Ground state of 6 logarithmic charges on the interval (−1, 3) beside 3 fixed charges

6 classical unit charges move on the interval (−1, 3), with the pair energy −ln|x − x′|. Each also has the energy U(x) = −5 ln|x + 1| − 2 ln|x| − 2 ln|x − 3|, from a charge 5 fixed at −1, a charge 2 fixed at 0 and a charge 2 fixed at 3. Find the lowest energy E₀, and how many charges lie on each side of 0.

Bounds, including the cost of any other n, are rounded outwards (lower ones down, upper ones up). Gaps come from the printed bounds.

With the order fixed, and the number n of charges left of 0, every term is convex, so the energy lies above its tangent plane and a stationary point is that sector's minimum. Following Stieltjes, let y = Π(x − x_i). The force on x_i from the other mobile charges is y″/(2y′), and must equal U′ = −5/(x + 1) − 2/x − 2/(x − 3). So (x³ − 2x² − 3x)y″ + (18x² − 34x − 12)y′ vanishes at all 6 zeros of y, and is a multiple of y. The leading power fixes the factor as 138x + λ, with λ still free.

Moving 138xy to the left leaves a tridiagonal eigenvalue problem for λ:
1 ↦ −138x
x ↦ −120x² − 34x − 12
x² ↦ −100x³ − 72x² − 30x
x³ ↦ −78x⁴ − 114x³ − 54x²
x⁴ ↦ −54x⁵ − 160x⁴ − 84x³
x⁵ ↦ −28x⁶ − 210x⁵ − 120x⁴
x⁶ ↦ −264x⁶ − 162x⁵
The leading minors of λ minus this matrix, by the three-term recursion, are
λ
λ² + 34λ − 1656
λ³ + 106λ² − 2808λ − 119232
λ⁴ + 220λ³ + 3876λ² − 622944λ − 4650048
λ⁵ + 380λ⁴ + 32524λ³ − 697296λ² − 85923072λ + 37200384
λ⁶ + 590λ⁵ + 105844λ⁴ + 4707144λ³ − 257471712λ² − 13969967616λ + 37944391680
λ⁷ + 854λ⁶ + 257068λ⁵ + 30926280λ⁴ + 837685440λ³ − 78779564928λ² − 3260380004352λ + 9848578461696

The last has 7 real roots. Each gives a y with a different n, as isolating its zeros in interval arithmetic shows, so every sector is covered. Σx and E use the unrounded zeros.
λ | Σx | zeros | n | E, at least
−328.51 | −2.304 | −0.735, −0.584, −0.436, −0.297, −0.175, −0.077 | 6 | 36.7407
−247.231 | 0.599 | −0.695, −0.526, −0.363, −0.217, −0.097, 2.497 | 5 | 14.6129
−173.371 | 3.237 | −0.646, −0.454, −0.277, −0.126, 2.11, 2.63 | 4 | −2.7000
−107.049 | 5.605 | −0.584, −0.365, −0.171, 1.735, 2.293, 2.697 | 3 | −15.6863
−48.359 | 7.701 | −0.502, −0.246, 1.375, 1.942, 2.395, 2.738 | 2 | −24.7335
2.833 | 9.53 | −0.383, 1.037, 1.588, 2.064, 2.46, 2.765 | 1 | −30.1692
47.688 | 11.132 | 0.733, 1.244, 1.719, 2.146, 2.505, 2.784 | 0 | −32.216779
Each sector attains its E, so −32.216779 ≤ E₀ ≤ −32.216778, with n = 0. Any other n costs at least 2.0 more. For n = 0, y ≈ x⁶ − 11.13x⁵ + 50.12x⁴ − 116.3x³ + 146.0x² − 93.26x + 23.47.

Cluster bounds, for comparison. Averaging over all subsets of m charges, E is 30/(m(m − 1)) times the mean energy of a subset in the weaker field tU, with t = (m − 1)/5. The same equation gives a subset's minimum. The last column is the gap per pair, relative to the unit coupling.
m | t | best positions | minimum | factor | lower bound | gap
2 | 1/5 | 1.077, 2.627 | −2.74068 | 15 | −41.111 | 59%
3 | 2/5 | 0.916, 1.942, 2.704 | −7.32763 | 5 | −36.639 | 29%
4 | 3/5 | 0.829, 1.591, 2.255, 2.743 | −13.79138 | 5/2 | −34.479 | 15%
5 | 4/5 | 0.773, 1.383, 1.94, 2.412, 2.768 | −22.09557 | 3/2 | −33.144 | 6.2%